Tangent bounds for a 3D quantum dot with 12 spin-polarized electrons at coupling 2

In the 3D continuum and in oscillator units, 12 spin-polarized electrons have H = Σ (pᵢ² + rᵢ²)/2 + Σ 2/rᵢⱼ, with 66 pairs. Bound the lowest energy E.

Final and intermediate bounds are rounded outwards (lower ones down, upper ones up), with their coefficients rounded in the safe direction. Gaps come from the printed bounds.

1. No repulsion. The shells hold 1, 3, 6, 2, with 21 quanta in all, so E ≥ 21 + 18 = 39.

2. One tangent. 1/r is convex in r², so 1/r ≥ 3/(2d) − r²/(2d³) for any d > 0, which leaves a solvable oscillator. The sum of rᵢⱼ² is the particle number times the sum of squared distances from the centre of mass, so only the relative modes soften, to a frequency Ω. Here Ω² = 1 − 24/d³ and the constant is 198/d. Filling shells, the relative modes give at least (75/2)Ω. At and near the optimized d:
d = 3: Ω = √(1 − 24/3³) ≥ 0.3333 and E ≥ 3/2 + (75/2)·0.3333 + 198/3 ≥ 79.99
d = 3.36: Ω = √(1 − 24/3.36³) ≥ 0.6060 and E ≥ 3/2 + (75/2)·0.6060 + 198/3.36 ≥ 83.15
d = 4.2: Ω = √(1 − 24/4.2³) ≥ 0.8222 and E ≥ 3/2 + (75/2)·0.8222 + 198/4.2 ≥ 79.47

3. Onsager's smearing. Smear each electron over a ball of radius 0.44R, which can only lower the repulsion, and add an opposite ball of charge 12 and radius R at their centre of mass. The field's energy is positive, a ball's own is 0.6Q²/radius, and the big one's potential at a distance s is at least 12(3R² − s²)/(2R³). So Σ 1/rᵢⱼ ≥ C/R − Σ rᵢⱼ²/(2R³), with C = 1.5·12² − 0.3·12²·0.44² − 0.6·12² − 0.6·12/0.44 ≥ 104.8, where step 2 had 99.
R = 3.3: Ω = √(1 − 24/3.3³) ≥ 0.5763 and E ≥ 3/2 + (75/2)·0.5763 + 209.6/3.3 ≥ 86.62

4. A determinant. Fill the unit oscillator's orbitals, labelled by Cartesian quanta: (0,0,0) (1,0,0) (0,1,0) (0,0,1) (2,0,0) (1,1,0) (1,0,1) (0,2,0) (0,1,1) (0,0,2) (2,1,0) (1,1,1) for all spins parallel. The pair distribution follows from the form factors ⟨a|e^(ik·r)|b⟩, quoted without e^(−x/2), where x = k²/2. Each mode contributes the Laguerre polynomial Lₙ(y) on the diagonal, and the squared modulus (m!/n!)y^(n−m)[Lₘ^(n−m)(y)]² between m < n quanta, with y half the square of that component of k.
Averaged over directions, the square of the diagonal form factors' sum is 144 − 168x + 215x²/3 − 484x³/35 + 401x⁴/315 − 188x⁵/3465 + 67x⁶/60060.
Exchange removes the sum of all squared moduli, 12 + 5.8x² − 20x³/21 + 19x⁴/70 − x⁵/693 + 67x⁶/60060.
Halving the rest, Σ⟨e^(ik·rᵢⱼ)⟩ = (66 − 84x + 494x²/15 − 676x³/105 + 631x⁴/1260 − 61x⁵/2310)e^(−x). By Fourier transformation, xʲe^(−x) adds to ⟨rˢ⟩ the Gaussian's value times (−s/2)(1 − s/2)…(j − 1 − s/2).
In Σ⟨1/rᵢⱼ⟩ the powers of x count as 1, 1/2, 3/4, 15/8, … times √(2/π), which gives (66 − 42 + 24.7 − 169/14 + 631/192 − 549/704)·√(2/π) ≤ 31.226.
No particle can lose a quantum, so the centre of mass is in its ground state, and the relative motion has the oscillator energy 21 + 33/2 = 75/2, half of it kinetic.

5. The upper bound. Stretching only the relative coordinates by t gives ⟨H⟩ ≤ 3/2 + 75/(4t²) + 75t²/4 + 62.452/t. At t = 1.34, E ≤ 92.22.

Result: 86.62 ≤ E ≤ 92.22. Relative to the trial energy's rise above step 1, 53.22, the gaps are 17.0% (one tangent) and 10.5% (Onsager). The trial state's pairs have an rms distance of 1.34·√(12·(75/2)/66) ≈ 3.50 and a mean 1/r of 0.353, where step 2's tangent at d = 3.36 credits them with 0.285.

The smearing and the same determinant at other couplings, with gaps relative to the upper bound's rise above 39:
Coupling 0.4: 49.634 ≤ 3/2 + (75/2)·√(1 − 4.8/2.7³) + 41.92/2.7 ≤ E ≤ 3/2 + (75/4)(1.08² + 1/1.08²) + 12.4904/1.08 ≤ 51.011, a gap of 11.5%
Coupling 1.2: 69.049 ≤ 3/2 + (75/2)·√(1 − 14.4/3.04³) + 125.76/3.04 ≤ E ≤ 3/2 + (75/4)(1.22² + 1/1.22²) + 37.4712/1.22 ≤ 72.720, a gap of 10.9%
Coupling 3: 106.75 ≤ 3/2 + (75/2)·√(1 − 36/3.6³) + 314.4/3.6 ≤ E ≤ 3/2 + (75/4)(1.47² + 1/1.47²) + 93.678/1.47 ≤ 114.43, a gap of 10.2%
Coupling 5: 142.79 ≤ 3/2 + (75/2)·√(1 − 60/4.1³) + 524/4.1 ≤ E ≤ 3/2 + (75/4)(1.7² + 1/1.7²) + 156.13/1.7 ≤ 154.02, a gap of 9.8%
Coupling 10: 218.82 ≤ 3/2 + (75/2)·√(1 − 120/5.04³) + 1048/5.04 ≤ E ≤ 3/2 + (75/4)(2.07² + 1/2.07²) + 312.26/2.07 ≤ 237.07, a gap of 9.2%